10 repelling beads joined by 20 springs into an antiprism over a 5-gon

Classical beads a to j move in three dimensions. Each of the springs ab, ac, ad, aj, bc, bi, bj, cd, ce, de, df, ef, eg, fg, fh, gh, gi, hi, hj, ij has the energy r²/2, and each of the 45 pairs of beads adds 1/r, r being their distance. Springs can cross. Enclose the lowest energy E₀.

Bounds are rounded outwards (lower ones down, upper ones up), the best c down, and energies in other dimensions up. Gaps come from the printed bounds.

For any w > 0, 1/r ≥ m(w) − wr²/2 with m = (3/2)w^(1/3), and equality at w = 1/r³. Giving each pair a weight w leaves Σ m(w) plus a quadratic form in the positions, with the matrix Ω = L − L(w), where L is the springs' graph Laplacian and L(w) that of the weights. So Ω ⪰ 0 proves E₀ ≥ Σ m(w).

Equal weights. The degrees are 4, 4, 4, 4, 4, 4, 4, 4, 4, 4, and det(λ − L) = λ(λ − 4)(λ − 5)⁴(λ² − 8λ + 11)². Its lowest nonzero root, 1.7639, must cover the eigenvalue 10w of L(w), so w = 0.1763 (rounded down) and E₀ ≥ 37.84.

Paths. There are 20, 20, 5 pairs at graph distances D = 1, 2, 3. Try w = c/D³. By Cauchy–Schwarz a pair's r² is at most D times the sum of r² along a shortest path, so it loads each spring there by c/D², shared equally among such paths. The loads, divided by c, are
ad aj bc bi ce df eg fh gi hj: 1 + 3/4 + 1/9 = 1.8611
ab ac bj cd de ef fg gh hi ij: 1 + 1/4 + (1/2)/9 = 1.3056
Loads up to 1 keep Ω ⪰ 0, so c ≈ 0.5373. The unrounded c gives m ≈ 1.2195, 0.6097, 0.4065 and E₀ ≥ 38.61. Testing Ω directly allows c = 0.6738, for 41.64.

Free weights. E is convex in the Gram matrix of the beads, so its minimum in 9 dimensions is easy to find, and its unrounded distances give the best w, here rounded down.
pairs | D | r | w | m
ab ac bj cd de ef fg gh hi ij | 1 | 1.061 | 0.836 | 1.41306
ad aj bc bi ce df eg fh gi hj | 1 | 1.323 | 0.431 | 1.13305
ae ai bd bh cf cj dg eh fi gj | 2 | 1.990 | 0.126 | 0.75199
af ah be bg cg ci dh dj ei fj | 2 | 2.141 | 0.101 | 0.69855
ag bf ch di ej | 3 | 2.389 | 0.0733 | 0.62776
Ω has the diagonal 0.939, 0.939, 0.939, 0.939, 0.939, 0.939, 0.939, 0.939, 0.939, 0.939, and exact elimination finds only the positive pivots 0.939, 0.910, 0.518, 0.476, 0.280, 0.202, 0.07, 0.03, 0.01. So E₀ ≥ 43.105. Weights of 14 digits (<0.01 s) give 43.154709, and with the best of 150 descents in 3D,
43.154709 ≤ E₀ ≤ 43.154710.

Relative to the upper bound, the gap is 12% with equal weights, 11% with paths, 3.5% with the best c and under 0.0001% with free weights. The relaxed optimum spans 3 dimensions (numerically), with Σx² = 6.33, 6.33, 1.61 along its principal axes. The best energies found in 1D (58.6808) and in 2D (44.5693) obey the same bound.